Lower bounds from spin-reflection positivity for a C₁₁H₁₁ radical with one hexagon in the Pariser–Parr–Pople model

The molecule is C₁₁H₁₁, with the SMILES [CH2]C(=C)C(=C)c1ccccc1. Its 11 carbons, numbered in that order, have one π orbital each, and the 11 bonds are 1–2–3, 4–5, 6–7–8–9–10–11, 2–4, 4–6 and 6–11. The Hamiltonian is H = −t Σ hᵢⱼ + U Σ nᵢ↑nᵢ↓ + Σ Vᵢⱼ(nᵢ − 1)(nⱼ − 1), where hᵢⱼ = Σσ (c†ᵢσ cⱼσ + h.c.) hops along a bond. Here t = 2.4 eV and U = 11.26 eV. The geometry is idealized as flat, with bonds of 1.4 Å, regular rings, radial bonds from the rings and 120° angles in the chains; 1–2–4–5 and 2–4–6–7 are trans. The last sum has each pair of atoms once. At r Å apart, Vᵢⱼ is Ohno's form U/√(1 + (Ur/14.4)²) rounded to 0.01 eV, which at the shortest distances gives 7.59 eV at 1.40 Å, 5.25 eV at 2.425 Å and 4.68 eV at 2.80 Å.

E(M) is the lowest energy of this finite lattice model with 11 π electrons and Sᶻ = M, that is, with total spin at least M. We certify these energies and the spin gap.

Bounds are rounded outwards (lower ones down, upper ones up), unless marked ≈. Differences and percentages come from the printed numbers, and errors marked < are rounded up.

Atoms 1, 3, 4, 7, 9 and 11 form one sublattice, against five in the other, and we start from half the difference, M = 1/2. Exchange particles and holes for the down spins, with a sign on one sublattice. A state becomes a 462×462 matrix W, indexed by the occupations a of six up electrons and b of six down holes. H acts as L(W) = TW + WT + D∘W, where T is the spinless hopping, ∘ multiplies entries, and D(a, b) = ½Σᵢⱼ Vᵢⱼ(aᵢ − bᵢ)(aⱼ − bⱼ) with Vᵢᵢ = 11.26 eV. Moving one electron from atom 1 to 2 costs D = 11.26 − 7.59 = 3.67 eV. The matrix V has no eigenvalue below 1.68 eV, so the cross term −a·Vb is minus a Gram matrix.

Replacing a Hermitian W by |W| can't raise that term and changes no other, so some lowest state has W₀ ⪰ 0 (Lieb). If W ≻ 0 and L(W) ⪰ eW, then E(1/2) tr(W₀W) = tr(W₀L(W)) ≥ e tr(W₀W). This matrix form of Barta's bound needs only 462×462 factorizations for 213,444 amplitudes. The Hückel levels are ±5.402, ±4.308, ±2.786, ±2.400, ±1.447 and 0 eV. W = 1 has L(W) = 2T, so the lowest six give e ≈ 2×(−16.343) = −32.686 eV. The best determinant found gives −22.18555 eV and a converged Lanczos vector −23.60620 eV. Errors below are measured from the latter, as shares of the correlation energy between the two, 1.42065 eV.

The matrix exp(−βT) is a projected spin-density-wave state, and multiplying its entries by exp(−gD), a Jastrow factor, keeps it positive (β and g are in 1/eV). With tr W² = 1 and δ = 10⁻⁷ added to the diagonal, the largest e and the Rayleigh quotient bracket E(1/2) (a dash is below −100):

β | g = 0 | g = 0.02 | g = 0.05 | g = 0.07 | g = 0.1
0.3 | [−32.7, −20.8] | [−26.0, −20.6] | [−25.3, −20.0] | [−25.5, −19.5] | [−26.0, −18.5]
0.5 | [–, −22.2] | [−71, −22.4] | [−26.8, −22.5] | [−24.46, −22.3] | [−25.1, −21.9]
0.7 | [–, −22.2] | [–, −22.69] | [−40, −23.08] | [−26.1, −23.13] | [−25.1, −22.96]
1.5 | [–, −21.8] | [–, −22.5] | [−72, −23.19] | [−57, −23.40] | [−43, −23.45]
3 | [–, −21.8] | [–, −22.4] | [–, −23.14] | [–, −23.37] | [–, −23.45]
10 | [–, −21.8] | [–, −22.4] | [–, −23.14] | [–, −23.37] | [–, −23.45]

The best lower bound here, at β = 0.5 and g = 0.07, errs by 60%, and the best upper bound, at β = 1.5 and g = 0.1, by 11%. The latter state's own lower bound is worse than that of W = 1. Lanczos vectors grown from W = 1 needn't be positive, so δ is tuned for their lower bounds.

steps | least eigenvalue of W | δ | E(1/2) ≥ | error | E(1/2) ≤ | error
4 | −0.04 | 0.1 | −27.51 | 275% | −18.679 | 347%
8 | −0.02 | 0.1 | −24.84 | 87% | −22.946 | 46%
12 | −0.02 | 0.1 | −27.50 | 274% | −23.540 | 4.7%
16 | −0.01 | 0.3 | −28.62 | 353% | −23.6016 | 0.32%
24 | −7×10⁻⁵ | 3×10⁻⁴ | −24.67 | 75% | −23.60617 | 0.0021%
32 | −8×10⁻⁶ | 10⁻⁴ | −23.94 | 23% | −23.60620 | <0.0008%

After 93 Lanczos steps, W's eigenvalues begin 0.935, 0.191, 0.170, 0.109 and 0.106, and 16 of the 462 are below 10⁻⁷. With δ = 10⁻⁹ it proves −23.60622 ≤ E(1/2) ≤ −23.60620 eV, in 2.7 s. Other sectors go the same way.

M | size of W | free electrons | E(M) ≥ | E(M) ≤ | E(M) − E(M − 1)
1/2 | 462 | −32.686 | −23.6063 | −23.6062 | –
3/2 | 330 | −29.792 | −21.3919 | −21.3918 | [2.2143, 2.2145]
5/2 | 165 | −24.992 | −17.7355 | −17.7354 | [3.6563, 3.6565]
7/2 | 55 | −19.420 | −13.2839 | −13.2838 | [4.4515, 4.4517]
9/2 | 11 | −10.804 | −7.3238 | −7.3237 | [5.9600, 5.9602]
11/2 | 1 | 0.000 | 0.0000 | 0.0000 | [7.3237, 7.3238]

So the ground state is a doublet, and the lowest state of higher spin is 2.2143 to 2.2145 eV above it, against 2.894 eV for free electrons.